Replacing the long-range repulsion in a 12-dot piece of the square lattice by a short-range lower bound

The dots, with one orbital each, lie on a square grid:

 1   2
 3   4   5   6
 7   8   9  10
        11  12

The 16 nearest-neighbour bonds are 1–2, 3–4–5–6, 7–8–9–10, 11–12, 1–3, 2–4, 3–7, 4–8, 5–9, 6–10, 9–11 and 10–12. The Hamiltonian is H = −t Σ hᵢⱼ + U Σ nᵢ↑nᵢ↓ + Σ Vᵢⱼnᵢnⱼ, where hᵢⱼ = Σσ (c†ᵢσ cⱼσ + h.c.) hops along a bond. Here t = 1 and U = 8, so energies are in units of t. The last sum has each pair of dots once. At r spacings apart, Vᵢⱼ is 4/r rounded to 0.01.

E₀ is the lowest energy of this finite extended Hubbard model with three electrons. How much of the repulsion can a short-range model keep, while staying below it as an operator?

Bounds are rounded outwards (lower ones down, upper ones up), and the uniform repulsion W is rounded down. Errors come from the printed numbers.

Up to one-body terms the repulsion is ½Σᵢⱼ Vᵢⱼnᵢnⱼ, with Vᵢᵢ = U. Its rows for inequivalent dots are:
dot 1: 8.00, 4.00, 4.00, 2.83, 1.79, 1.26, 2.00, 1.79, 1.41, 1.11, 1.11, 0.94
dot 2: 4.00, 8.00, 2.83, 4.00, 2.83, 1.79, 1.79, 2.00, 1.79, 1.41, 1.26, 1.11
dot 3: 4.00, 2.83, 8.00, 4.00, 2.00, 1.33, 4.00, 2.83, 1.79, 1.26, 1.41, 1.11
dot 4: 2.83, 4.00, 4.00, 8.00, 4.00, 2.00, 2.83, 4.00, 2.83, 1.79, 1.79, 1.41
dot 5: 1.79, 2.83, 2.00, 4.00, 8.00, 4.00, 1.79, 2.83, 4.00, 2.83, 2.00, 1.79
dot 6: 1.26, 1.79, 1.33, 2.00, 4.00, 8.00, 1.26, 1.79, 2.83, 4.00, 1.79, 2.00

Put xᵢ = nᵢ − ρᵢ, with ρ = (0.38, 0.22, 0.3, 0.21, 0.19, 0.2, 0.2, 0.19, 0.21, 0.3, 0.22, 0.38) rounded from the symmetry-averaged density of H's numerical ground state, so that Σxᵢ = 0; all eigenvalues below are on such neutral vectors. If V − W is positive semidefinite on them, dropping ½x·(V − W)x can only lower the energy. This is Onsager's argument, and it leaves the repulsion W and a one-body potential. The simpler model's ground state, tried in the full H, also gives an upper bound. A uniform on-site W can be as large as V's least eigenvalue, 2.143, whose charge pattern is (0.14, −0.15, −0.29, 0.43, −0.37, 0.23, 0.23, −0.37, 0.43, −0.29, −0.15, 0.14). With W = 2.14, the dropped term's mean in H's numerical ground state is spread over V's eigenvectors as follows.

eigenvalue v | ⟨x²⟩ along it | ½(v − 2.14)⟨x²⟩
2.143 | 0.2286 | 0.0003
2.572 | 0.2722 | 0.059
3.380 | 0.2874 | 0.178
3.442 | 0.2008 | 0.131
4.127 | 0.2504 | 0.249
4.185 | 0.2297 | 0.235
4.626 | 0.2652 | 0.330
6.273 | 0.1787 | 0.369
7.899 | 0.1394 | 0.401
8.995 | 0.1362 | 0.467
13.858 | 0.0636 | 0.373

A small semidefinite program then chooses, for each of three ranges, a W that is positive semidefinite on neutral vectors and makes that mean nearly least, and V − W ⪰ 0 is checked exactly after rounding. The table has one entry of each symmetry class where some W isn't 0.

dot or pair | V | W on-site | W up to one bond | W up to two bonds
1 | 8.00 | 4.21 | 5.27 | 6.46
2 | 8.00 | 2.01 | 4.52 | 5.07
3 | 8.00 | 0.85 | 4.17 | 5.98
4 | 8.00 | 2.07 | 3.89 | 5.75
5 | 8.00 | 1.34 | 3.64 | 5.53
6 | 8.00 | 4.08 | 5.63 | 6.27
1–2 | 4.00 | 0 | 1.34 | 1.91
1–3 | 4.00 | 0 | 1.03 | 2.34
2–4 | 4.00 | 0 | 1.02 | 1.65
3–4 | 4.00 | 0 | 0.44 | 2.07
3–7 | 4.00 | 0 | 1.34 | 2.29
4–5 | 4.00 | 0 | 0.90 | 1.72
4–8 | 4.00 | 0 | 0.55 | 1.83
5–6 | 4.00 | 0 | 1.16 | 1.96
1–4 | 2.83 | 0 | 0 | 1.11
1–7 | 2.00 | 0 | 0 | 0.68
2–3 | 2.83 | 0 | 0 | 0.58
2–5 | 2.83 | 0 | 0 | 0.58
2–8 | 2.00 | 0 | 0 | −0.19
3–5 | 2.00 | 0 | 0 | 0.08
3–8 | 2.83 | 0 | 0 | 0.73
4–6 | 2.00 | 0 | 0 | 0.15
4–7 | 2.83 | 0 | 0 | 1.15
4–9 | 2.83 | 0 | 0 | 0.84
5–8 | 2.83 | 0 | 0 | 0.50

Each interacting model's energy is certified by Cholesky factorization in every spin sector, in about 0.05 s. The best determinant found gives −0.670, which is 0.389 above the last row's upper bound. Errors are measured from that bound, as shares of this correlation energy.

W | largest eigenvalue of V − W | dropped term's mean in H's state | Σ⟨nᵢ↑nᵢ↓⟩ in the simpler model | E₀ ≥ | E₀ ≤ | lower bound's error
none (Hartree) | 13.86 | 5.201 | 0.17 | −6.907 | 0.094 | 1503%
uniform on-site | 11.72 | 2.792 | 0.08 | −4.173 | −0.596 | 801%
on-site | 11.54 | 2.429 | 0.10 | −3.861 | −0.531 | 720%
up to one bond | 7.09 | 0.807 | 0.04 | −1.938 | −0.972 | 226%
up to two bonds | 2.92 | 0.234 | 0.03 | −1.306 | −1.045 | 63%
all of V | 0.00 | 0.000 | 0.03 | −1.060 | −1.059 | –

Cutting V off in the fluctuations x, while keeping the one-body potential, isn't safe. Taking U alone or U and the bonds' Vᵢⱼ as W leaves least eigenvalues of −5.86 and −5.06 in V − W, and gives energies of about 2.533 and −0.227, both above E₀.